Free energy of a mixed-spin Heisenberg cluster on a ring of 4

Quantum spins a, c of size 2 and b, d of size 1 have H = ΣJ S·S′ = a·b + c·d + 2 (a·d + b·c). With ħ and Boltzmann's constant 1, bound F = −T ln Z at T = 4.

Bounds are rounded outwards (lower ones down, upper ones up), and the gaps between them come from the printed numbers.

There are 5² × 3² = 225 states. With X = S(S + 1) = 6 and 2, the means mₙ of Hⁿ over them are m₁ = 0, m₂ = ΣJ²XX′/3 = (2×2×6 + 2×4×2×6)/3 = 40 and, with no triangles, m₃ = −ΣJ³XX′/6 = −(2×2×6 + 2×8×2×6)/6 = −36. Exact integer traces give the next ones as 12976/3, −12004, 1924240/3, −3366244.

Adding angular momenta, a·b ≥ −3, 2 a·d ≥ −6, 2 b·c ≥ −6 and c·d ≥ −3, so H ≥ −18. Parallel spins give the ceiling 12.

Z/225 is the mean over the spectrum of φ(x) = exp(−(1/4)x), whose derivatives alternate in sign. A Gauss, Radau or Lobatto rule replaces the spectrum by a few weighted nodes with the same first K moments. It fixes none, one or both of those two ends as nodes, and the others are the roots of an orthogonal polynomial. By Hermite's remainder it overestimates Z if it has a node at −18, and otherwise underestimates it.
K = 2: Radau gives (10/91) φ(−18) + (81/91) φ(20/9) ≈ 9.892 + 0.511, so F ≥ −31.033.
   Radau gives (18/23) φ(−10/3) + (5/23) φ(12) ≈ 1.8008 + 0.0108, so F ≤ −24.041.
K = 3: Lobatto gives 0.051642 φ(−18) + 0.7942 φ(−51/44) + 0.1542 φ(12) ≈ 4.649 + 1.061 + 0.008, so F ≥ −28.639.
   Gauss, from the roots of 10x² + 9x − 400, gives 0.46451 φ(−6.7905) + 0.5355 φ(5.891) ≈ 2.5367 + 0.1228, so F ≤ −25.576.
K = 4: Radau, from the roots of 4017x² − 14562x − 120286, gives 0.027987 φ(−18) + 0.5951 φ(−3.952) + 0.3769 φ(7.577) ≈ 2.5193 + 1.5984 + 0.0567, so F ≥ −27.381.
   Radau, from the roots of 861x² + 6834x − 14243, gives 0.24614 φ(−9.651) + 0.64853 φ(1.714) + 0.10533 φ(12) ≈ 2.748 + 0.423 + 0.005, so F ≤ −26.286.
K = 5: Lobatto, from the roots of 425127x² + 1630782x − 9053575, gives 0.015266 φ(−18) + 0.3560 φ(−6.915) + 0.53905 φ(3.079) + 0.089708 φ(12) ≈ 1.374 + 2.006 + 0.250 + 0.004, so F ≥ −26.826.
   Gauss, from the roots of x³ + 2.4773x² − 105.90x − 63.092, gives 0.15428 φ(−11.332) + 0.6218 φ(−0.5896) + 0.2239 φ(9.444) ≈ 2.622 + 0.721 + 0.021, so F ≤ −26.516.
K = 6: Radau, from the roots of x³ − 2.3879x² − 88.267x + 82.592, gives 0.009915 φ(−18) + 0.23998 φ(−8.7619) + 0.5793 φ(0.9216) + 0.1708 φ(10.23) ≈ 0.893 + 2.145 + 0.460 + 0.013, so F ≥ −26.689.
   Radau, from the roots of x³ + 11.328x² − 35.653x − 209.50, gives 0.091318 φ(−12.834) + 0.4612 φ(−3.357) + 0.3712 φ(4.863) + 0.07628 φ(12) ≈ 2.259 + 1.068 + 0.110 + 0.004, so F ≤ −26.607.

Twenty traces took 0.01 s. Gaps are relative to −T ln 225 − F, which is 4.97 at the last row's midpoint, and K = 11 is skipped.
K | F ≥ | F ≤ | gap
6 | −26.689 | −26.607 | 1.6%
7 | −26.644 | −26.626 | 0.36%
8 | −26.6356 | −26.6320 | 0.072%
9 | −26.63333 | −26.63277 | 0.011%
10 | −26.633031 | −26.632942 | 0.0018%
12 | −26.6329629 | −26.6329614 | 3.0×10⁻⁵%
For the lower bound at K = 6, the floor −15.30 from a certified diagonalization gives −26.654.

The susceptibility has χT = tr M²e^(−H/T)/Z, with M = ΣSᶻ. The same rules bound that trace, on the spectrum weighted by M², and it is divided by the opposite bound on Z. The mean of M² over all states is ΣX/3 = 16/3, that of M²H is (2/9)ΣJXX′ = 16, and higher powers of H give 2312/9, 1568, 250408/9, 182816. With K = 12:
T | F ≥ | F ≤ | χT ≥ | χT ≤
16 | −87.926 | −87.925 | 4.422 | 4.423
8 | −45.878 | −45.877 | 3.697 | 3.698
4 | −26.633 | −26.632 | 2.752 | 2.753
2 | −19.299 | −19.297 | 2.097 | 2.101
1 | −17.03 | −16.95 | 1.83 | 2.19